Weighted clusters for the spin-1/2 Heisenberg model in a field on the triangle-decorated kagome lattice, J = (1, 1), h = 0.6

Spins 1/2 sit on the infinite kagome lattice with an extra site joined to both ends of every bond. Its 2D cell has nine sites (A1 to A3, B1 to B6), and A2(0,1) is A2 shifted by (0,1) cells. Each cell's 18 bonds form two symmetry classes:
class 1, J₁ = 1: A1–A2, A1–A2(0,1), A1–A3, A1–A3(−1,1), A2–A3, A2–A3(−1,0) (original bonds, making a connected net)
class 2, J₂ = 1: A1–B1, A1–B3, A1–B4(−1,1), A1–B5, A2–B1(0,−1), A2–B2, A2–B3, A2–B6(−1,0), A3–B2, A3–B4, A3–B5, A3–B6 (making a connected net)
H = Σ J Sᵢ·Sⱼ − h Σ Sᶻᵢ counts each bond once, with h = 0.6 and ħ = 1. Bound the ground-state energy per site, e.

Bounds are rounded outwards (lower ones down, upper ones up). Unless stated otherwise, gaps and percentages come from the printed numbers.

Let c₁, c₂ be the means of ⟨S·S⟩ over each class and m(A), m(B) those of ⟨Sᶻ⟩ over each letter's sites. Then e = (2/3)c₁ + (4/3)c₂ − 0.2 m(A) − 0.4 m(B). Let each bond take the field 0.075 |J| from an A site and 0.3 |J| from a B site. One bond splits by its total Sᶻ, with levels −0.75, 0.25, 0.175, 0.325 in class 1; −0.7625, 0.2625, 0.0625, 0.4375 in class 2. Term by term, e ≥ −(2/3) × 0.75 − (4/3) × 0.7625 > −1.5167.

Any state bounds e from above. These repeat a unit along the given cell vectors, perhaps with commuting or disjoint gates on top, so that interval arithmetic can evaluate them on the infinite lattice.
optimized unit | repeated by | e ≤
nine unentangled spins | (1,0) (0,1) | −0.3707
nine spins with 18 commuting gates exp(−iθSᶻSᶻ), one a bond, in local axes | (1,0) (0,1) | −0.4720
one 14-site and one 13-site cluster | (1,0) (1,−3) | −0.4817
one 9-site cluster joined by two 4-site gates | (1,0) (0,1) | −0.4988

For Anderson's cluster bound, spread one cell's total couplings, 6 for c₁, 12 for c₂, −1.8 for m(A) and −3.6 for m(B), over the matching terms in a cluster, to make an operator W. Averaged over its symmetry copies, ⟨W⟩ = 9e in the ground state, so e ≥ λ/9 for its lowest eigenvalue λ. The weights can be tuned, and other terms added with weights that cancel over equivalent places, since neither changes that average. These are six of 50 clusters tried with tuned weights, each the best trade-off of bound and simplicity in its size range, except V, picked as a weaker contrast:
I, a class-1 triangle with two of its 15 neighbours: A1, A2, A3, B2, B3
II, A1 with six of its eight neighbours: A1, B1, A2(0,1), A3(−1,1), B4(−1,1), B3, A2
III, A1 with its eight neighbours: A1, A2, A3, A2(0,1), A3(−1,1), B1, B3, B5, B4(−1,1)
IV, A1 with its eight neighbours and two further sites: A1, A2, A3, A2(0,1), A3(−1,1), B2, B6(−1,1), B1, B3, B5, B4(−1,1)
V, a class-1 hexagon with six of its 24 neighbours: A1, A3, A2(1,0), A1(1,0), A3(0,1), A2(0,1), B1, B5, B6, B2(0,1), B3(1,0), B4(0,1)
VI, B1 with its two neighbours and eleven further sites: B1, A1, A2(0,1), A3(−1,1), B4(−1,1), B6(−1,1), B5, B2(0,1), A3, A3(0,1), A2, A1(0,1), B3, B3(0,1)

The table has certified lower bounds on e, with the number of free weights in brackets. The gap is from a row's best bound to the best trial state's energy, relative to that energy's magnitude, 0.4988.
cluster | sites | bonds by class | equal weights | tuned weights | added pair terms | added three-site terms | gap | seconds
I | 5 | 3+4 | −0.6863 | −0.5909 (3) | −0.5819 (7) | −0.5721 (13) | 15% | 0.2
II | 7 | 4+6 | −0.6519 | −0.5556 (13) | −0.5507 (35) | −0.5438 (91) | 9.0% | 1
III | 9 | 6+8 | −0.6447 | −0.5308 (3) | −0.5291 (7) | −0.5241 (13) | 5.1% | 2
IV | 11 | 6+12 | −0.5449 | −0.5268 (5) | −0.5249 (15) | −0.5205 (41) | 4.4% | 5
V | 12 | 6+12 | −0.5784 | none free | none free | none free | 16% | 0.4
VI | 14 | 9+14 | −0.6224 | −0.5228 (16) | −0.5199 (70) | not run | 4.2% | 24
On VI, tuned weights close 81% of the gap from −0.6224 and added pair terms 2.3%. The 11 sites of IV beat the 12 of V by 0.0579.

Number the sites of IV from 1 to 11. Each row's terms share its weight evenly.
for | terms | equal weight | mean in a ground state of that W | tuned weight
c₁ | 1–2, 1–3, 1–4, 1–5 | 4 | −0.281 | 5.344
c₁ | 2–3, 4–5 | 2 | 0.115 | 0.656
c₂ | 1–8, 1–9, 1–10, 1–11 | 4 | 0.008 | 6.979
c₂ | 2–6, 3–6, 4–7, 5–7 | 4 | −0.377 | 0.881
c₂ | 2–9, 3–10, 4–8, 5–11 | 4 | −0.370 | 4.14
m(A) | 1 | −0.36 | −0.003 | −1.198
m(A) | 2, 3, 4, 5 | −1.44 | −0.160 | −0.602
m(B) | 6, 7 | −1.2 | 0.297 | −0.235
m(B) | 8, 9, 10, 11 | −2.4 | 0.388 | −3.365
Equal weights let c₂ be −0.377 on 2–6 but 0.008 on the equivalent 1–8. Tuning gives these two terms the weights 0.22 and 1.7, and both means become −0.254 in a mixture of the tuned W's lowest states. For total Sᶻ = −1/2, 1/2, 3/2, 5/2, 7/2, W's lowest levels are −4.3466, −4.7006, −4.7413, −4.7408, −4.3816, and no other sector goes below the least of them. With these rounded weights, interval Cholesky factorization proves W ≥ −4.7413, so e ≥ −0.5269. The table's −0.5268 comes from a separate certificate, with the weights tuned to seven decimals.

That optimum still tells apart operators that the lattice makes equivalent. Added terms equalize the sets (a) and (b) in turn, each the best of up to four tried, using three of the ten further free weights.
set | added terms | mean just before its turn | weight
(a) | SˣSˣ + SʸSʸ on 1–8, 1–9, 1–10, 1–11 | −0.160 | −0.74
(a) | SˣSˣ + SʸSʸ on 2–6, 3–6, 4–7, 5–7 | −0.160 | −0.39
(a) | SˣSˣ + SʸSʸ on 2–9, 3–10, 4–8, 5–11 | −0.148 | 1.13
(b) | Sᶻ₁Sᶻ₆, Sᶻ₁Sᶻ₇ | −0.048 | 1.01
(b) | Sᶻ₂Sᶻ₁₀, Sᶻ₃Sᶻ₉, Sᶻ₄Sᶻ₁₁, Sᶻ₅Sᶻ₈ | −0.057 | −1.01
The nine earlier weights are now 5.38, 0.62, 7.49, 1.04, 3.47, −1.81, 0.01, 0.07, −3.67. With this rounding, W ≥ −4.7294, so e ≥ −0.5255, a gain of 0.0014. With unrounded weights, the two steps bring 67% and 33% of the gain. The table's −0.5249 comes from a separate certificate, with all 15 free weights tuned to seven decimals.

The best lower bound is the table's entry for VI with added pair terms, whose certificate isn't printed. So −0.5199 ≤ e ≤ −0.4988, which is 0.1281 to 0.1492 below the unentangled state's −0.3707.
uncertified mean | optimum of cluster VI | best trial state | difference × coefficient in e
c₁ | −0.0661 | 0.0653 | 0.0876
c₂ | −0.2684 | −0.3318 | −0.0845
m(A) | −0.1589 | −0.2158 | 0.0114
m(B) | 0.3745 | 0.3579 | 0.0066
The last column adds up to 0.0211, which is cluster VI's gap.

Retuning cluster IV, without added terms, at other values of h gives these bounds, beside its uncertified means:
h | e ≥ | c₁ | c₂ | m(A) | m(B)
0 | −0.4197 | −0.02 | −0.31 | 0.00 | 0.00
0.2 | −0.4514 | −0.03 | −0.30 | −0.18 | 0.35
0.4 | −0.4875 | −0.05 | −0.29 | −0.16 | 0.36
0.8 | −0.5738 | −0.16 | −0.20 | −0.13 | 0.43
1 | −0.6225 | −0.17 | −0.20 | −0.13 | 0.43
1.4 | −0.7233 | −0.18 | −0.18 | −0.11 | 0.44
Used as a trial state at another h, the original ground state has energy e + (−(1/3)m(A) − (2/3)m(B))(h − 0.6), which can't be below that row's bound. Since e ≤ −0.4988, h = 1.4 gives (1/3)m(A) + (2/3)m(B) ≤ (−0.7233 + 0.4988)/(−0.8) ≤ 0.281 and h = 0 gives (1/3)m(A) + (2/3)m(B) ≥ (−0.4197 + 0.4988)/0.6 ≥ 0.131.